A ladder of bounds on the lowest ¹Σ⁺, ³Σ⁺ and ³Π levels of He₂H³⁺ (line, R = 1.25 bohr)

Two electrons move in the continuum around fixed nuclei: He(1), He(2) and H lie on a line in that order, with spacing R, where R = 1.25. In atomic units Ĥ = h₁ + h₂ + 1/r₁₂, with h = −∇²/2 − 2/r_He(1) − 2/r_He(2) − 1/r_H. Energies omit the nuclear repulsion, 2/1.25 + 4/1.25 + 2/2.5 = 5.6. The point group is C∞v, of whose rotations about the z axis only multiples of 45° are used to sort the states. In each of the sectors ¹Σ⁺ (totally symmetric), ³Σ⁺ and ³Π (transforming like x), the levels are E₀ ≤ E₁ ≤ …, with each multiplet counted once. Enclose E₀.

Bounds are rounded outwards (lower ones and ρ down, upper ones up). Percentage gaps come from the printed numbers.

The simplest bound unites the centres. With the hydrogen-like g_A = −∇²/2 − 5/r_A, h = (2/5)g_He(1) + (2/5)g_He(2) + (1/5)g_H, so dropping the repulsion and filling each g's shells gives at least −25 for singlets (1s²) and −15.625 for triplets (1s 2s). The states of h below −0.59 are counted by the eigenvalues above 1 of its Birman–Schwinger kernel. Expanding that in 1950 Sturmians, with a bound on the rest, shows that eigenvalue number 31 is at most 0.972, so there are only 30: 10×σ + 6×π + 3×δ + φ. Gaussian orbitals |i⟩ approximate those, and 3×σ + 2×π more allow for correlation. Bounds on their residuals prove h ≥ Σ eᵢ|i⟩⟨i| − 0.59(1 − P), where P projects on all 37. These are the main ones used below, with their radius about the centre of charge, their mean inverse distance from each kind of centre (which shows where they sit) and their e:

orbital | √⟨r²⟩ | ⟨1/r_He(1)⟩ | ⟨1/r_He(2)⟩ | ⟨1/r_H⟩ | e
1σ | 0.884 | 1.27 | 1.75 | 0.65 | −4.583
2σ | 1.23 | 1.60 | 1.21 | 0.69 | −3.422
3σ | 1.86 | 0.56 | 0.91 | 1.19 | −2.141
1π | 1.62 | 0.68 | 0.78 | 0.52 | −2.117
4σ | 2.3 | 0.64 | 0.55 | 0.50 | −1.613
2π | 2.3 | 0.53 | 0.52 | 0.51 | −1.379
5σ | 2.8 | 0.58 | 0.51 | 0.37 | −1.359
3π | 3.4 | 0.37 | 0.42 | 0.33 | −1.081

¹Σ⁺ has 13·14/2 (σ⊗σ) + 8·9/2 (π⊗π) + 3·4/2 (δ⊗δ) + 1·2/2 (φ⊗φ) = 134 configurations. ³Σ⁺ has 13·12/2 (σ⊗σ) + 8·7/2 (π⊗π) + 3·2/2 (δ⊗δ) = 109 configurations. ³Π has 13·8 (σ⊗π) + 8·3 (π⊗δ) + 3·1 (δ⊗φ) = 131 configurations. Without repulsion a configuration has its bare energy, the sum of its e. A state with an electron outside P is only known to lie above −4.583 − 0.59 = −5.173, a ceiling on every bound from these orbitals. Bazley's projection restores part of the repulsion: by Cauchy–Schwarz, 1/r₁₂ is at least the operator that is (Q r₁₂ Q)⁻¹ on a set Q of configurations and 0 elsewhere, so that replacement lowers every level.

Alone in Q, a configuration is lifted by 1/⟨r₁₂⟩, which is less than its true ⟨1/r₁₂⟩, while the others stay at their bare energies. The lowest few are:

sector | configuration | bare | ⟨r₁₂⟩ | bare + 1/⟨r₁₂⟩ | ⟨1/r₁₂⟩
¹Σ⁺ | (1σ)² | −4.583 − 4.583 = −9.166 | 1.117 | −8.27 | 1.19
¹Σ⁺ | 1σ 2σ | −4.583 − 3.422 = −8.005 | 1.055 | −7.06 | 1.29
¹Σ⁺ | (2σ)² | −3.422 − 3.422 = −6.844 | 1.471 | −6.16 | 1.00
¹Σ⁺ | 1σ 3σ | −4.583 − 2.141 = −6.724 | 1.927 | −6.21 | 0.764
³Σ⁺ | 1σ 2σ | −4.583 − 3.422 = −8.005 | 1.628 | −7.39 | 0.703
³Σ⁺ | 1σ 3σ | −4.583 − 2.141 = −6.724 | 1.999 | −6.22 | 0.588
³Σ⁺ | 1σ 4σ | −4.583 − 1.613 = −6.196 | 2.258 | −5.75 | 0.515
³Σ⁺ | 1σ 5σ | −4.583 − 1.359 = −5.942 | 2.667 | −5.57 | 0.454
³Π | 1σ 1π | −4.583 − 2.117 = −6.700 | 1.798 | −6.14 | 0.651
³Π | 1σ 2π | −4.583 − 1.379 = −5.962 | 2.349 | −5.54 | 0.502
³Π | 1σ 3π | −4.583 − 1.081 = −5.664 | 3.327 | −5.36 | 0.373
³Π | 2σ 1π | −3.422 − 2.117 = −5.539 | 1.887 | −5.01 | 0.622

With Q made of all configurations of the lowest orbitals (22 s in all), each sector's first two levels are bounded as follows:

orbitals | size of Q in ¹Σ⁺ | E₀ ≥ | E₁ ≥ | size of Q in ³Σ⁺ | E₀ ≥ | E₁ ≥ | size of Q in ³Π | E₀ ≥ | E₁ ≥
1 | 1 | −8.271 | −8.005 | 0 | −8.005 | −6.724 | 0 | −6.700 | −5.962
2 | 3 | −8.240 | −7.052 | 1 | −7.391 | −6.724 | 0 | −6.700 | −5.962
3 | 6 | −8.215 | −7.044 | 3 | −7.372 | −6.215 | 0 | −6.700 | −5.962
5 | 7 | −8.209 | −7.044 | 3 | −7.372 | −6.215 | 3 | −6.140 | −5.962
8 | 13 | −8.202 | −7.029 | 7 | −7.370 | −6.214 | 8 | −6.131 | −5.664
13 | 22 | −8.197 | −7.010 | 13 | −7.363 | −6.210 | 18 | −6.118 | −5.533
18 | 47 | −8.191 | −7.005 | 34 | −7.360 | −6.199 | 36 | −6.117 | −5.530
30 | 83 | −8.187 | −6.998 | 63 | −7.357 | −6.196 | 81 | −6.112 | −5.522
32 | 106 | −8.175 | −6.964 | 84 | −7.343 | −6.187 | 93 | −6.111 | −5.522
37 | 134 | −8.142 | −6.941 | 109 | −7.337 | −6.177 | 131 | −6.095 | −5.513

For a normalized ψ of K symmetrized correlated Gaussians, λ = ⟨Ĥ⟩ is an upper bound and r = (Ĥ − λ)ψ is the residual. If λ < ρ ≤ E₁, then (Ĥ − E₀)(Ĥ − ρ) ≥ 0, which gives Temple's E₀ ≥ λ − ‖r‖²/(ρ − λ). Even with half its kinetic energy, h is certified to stay above −6.8. So with T the electrons' kinetic energy and any s > 0, Ĥ + c ≥ (T + s)/2 for c = 13.6 + s/2. Dividing the product by Ĥ + c discounts the residual's short wavelengths, and gives the weighted bound E₀ ≥ λ − μ(ρ + c)/(ρ − λ) for a certified μ ≥ 2⟨r|(T + s)⁻¹|r⟩. Both norms are rounded up far enough to cover the rounding of λ.

¹Σ⁺ has ρ = −6.941, s = 2 and c = 14.6:

K | λ | ‖r‖² | μ | Temple's bound | weighted bound | seconds
4 | −7.956 | 8.60 | 0.249 | −16.43 | −9.835 | 0.06
8 | −8.043 | 5.90 | 0.0951 | −13.40 | −8.704 | 0.1
16 | −8.074 | 4.10 | 0.0272 | −11.70 | −8.258 | 0.4
32 | −8.0843 | 1.99 | 0.00481 | −9.83 | −8.1166 | 0.8
64 | −8.08594 | 0.856 | 0.000632 | −8.834 | −8.09017 | 2.6
128 | −8.086145 | 0.296 | 5.31×10⁻⁵ | −8.345 | −8.086501 | 7.3
256 | −8.0861618 | 0.138 | 4.89×10⁻⁶ | −8.207 | −8.0861946 | 25

In the last row ρ − λ = 1.1451618, so the weighted bound subtracts 4.89×10⁻⁶·7.659/1.1451618 ≤ 0.0000328.

³Σ⁺ has ρ = −6.177, s = 2 and c = 14.6:

K | λ | ‖r‖² | μ | Temple's bound | weighted bound | seconds
4 | −7.189 | 9.70 | 0.251 | −16.78 | −9.279 | 0.08
8 | −7.272 | 6.39 | 0.0957 | −13.11 | −8.009 | 0.2
16 | −7.309 | 3.96 | 0.0239 | −10.81 | −7.487 | 0.4
32 | −7.3183 | 2.22 | 0.00448 | −9.27 | −7.3514 | 0.8
64 | −7.32006 | 0.875 | 0.000476 | −8.086 | −7.32357 | 2.5
128 | −7.320231 | 0.322 | 4.64×10⁻⁵ | −7.602 | −7.320573 | 7.3
256 | −7.3202454 | 0.114 | 5.12×10⁻⁶ | −7.4200 | −7.3202832 | 26

In the last row ρ − λ = 1.1432454, so the weighted bound subtracts 5.12×10⁻⁶·8.423/1.1432454 ≤ 0.0000378.

³Π has ρ = −5.513, s = 5 and c = 16.1 (its Gaussians also reach ³Φ, which Bazley's bound puts above −5.173):

K | λ | ‖r‖² | μ | Temple's bound | weighted bound | seconds
4 | −5.995 | 4.65 | 0.114 | −15.65 | −8.499 | 0.1
8 | −6.053 | 3.04 | 0.0362 | −11.69 | −6.763 | 0.2
16 | −6.075 | 2.03 | 0.0116 | −9.69 | −6.294 | 0.6
32 | −6.0800 | 1.01 | 0.00233 | −7.87 | −6.1236 | 1.2
64 | −6.08105 | 0.400 | 0.000475 | −6.786 | −6.08991 | 3.7
128 | −6.08123 | 0.181 | 8.28×10⁻⁵ | −6.400 | −6.08278 | 11
256 | −6.081262 | 0.142 | 2.39×10⁻⁵ | −6.332 | −6.081708 | 40

In the last row ρ − λ = 0.568262, so the weighted bound subtracts 2.39×10⁻⁵·10.587/0.568262 ≤ 0.000446.

Here are the lower bounds together. In brackets is each one's gap to the best upper bound, relative to the ionization energy (the ion's ground energy, from a separate trial function, less this level's upper bound: −4.581 + 8.086 = 3.505 for ¹Σ⁺, −4.581 + 7.320 = 2.739 for ³Σ⁺, −4.581 + 6.081 = 1.500 for ³Π).

method | ¹Σ⁺ | ³Σ⁺ | ³Π
united centres | −25 (483%) | −15.625 (303%) | −15.625 (636%)
bare | −9.166 (31%) | −8.005 (25%) | −6.700 (41%)
Bazley, one configuration | −8.271 (5.3%) | −7.391 (2.6%) | −6.144 (4.2%)
Bazley, 37 orbitals | −8.142 (1.6%) | −7.337 (0.61%) | −6.095 (0.92%)
Temple | −8.207 (3.4%) | −7.4200 (3.6%) | −6.332 (17%)
weighted | −8.0861946 (0.00094%) | −7.3202832 (0.0014%) | −6.081708 (0.030%)
E₀ ∈ | [−8.0861946, −8.0861618] | [−7.3202832, −7.3202454] | [−6.081708, −6.081262]

³Σ⁺ − ¹Σ⁺ is in [0.7658786, 0.7659492], and the first row whose bound on ³Σ⁺ proves that order is "bare". ³Π − ¹Σ⁺ is in [2.0044538, 2.0049326], and the first row whose bound on ³Π proves that order is "bare". Adding 5.6 for the centres puts ¹Σ⁺ above −2.487, at least 1.513 above separated ground-state He⁺ + He⁺ + H⁺ (−2 − 2 = −4). Adding 5.6 for the centres puts ³Σ⁺ above −1.721, at least 2.279 above separated ground-state He⁺ + He⁺ + H⁺. The lowest triplet is ³Σ⁺, as the same methods give ³Π ≥ −6.081708, ³Δ ≥ −5.380 and at least −5.173 in every other sector. The last trial functions have these means, which are not bounds (Σ runs over the electrons, and equivalent centres are averaged):

state | kinetic energy | r₁₂ | 1/r₁₂ | Σ1/r_He(1) | Σ1/r_He(2) | Σ1/r_H
¹Σ⁺ | 3.795 | 1.31 | 0.972 | 2.598 | 3.179 | 1.300
³Σ⁺ | 4.679 | 1.73 | 0.658 | 2.803 | 2.833 | 1.385
³Π | 3.078 | 2.01 | 0.581 | 1.901 | 2.392 | 1.154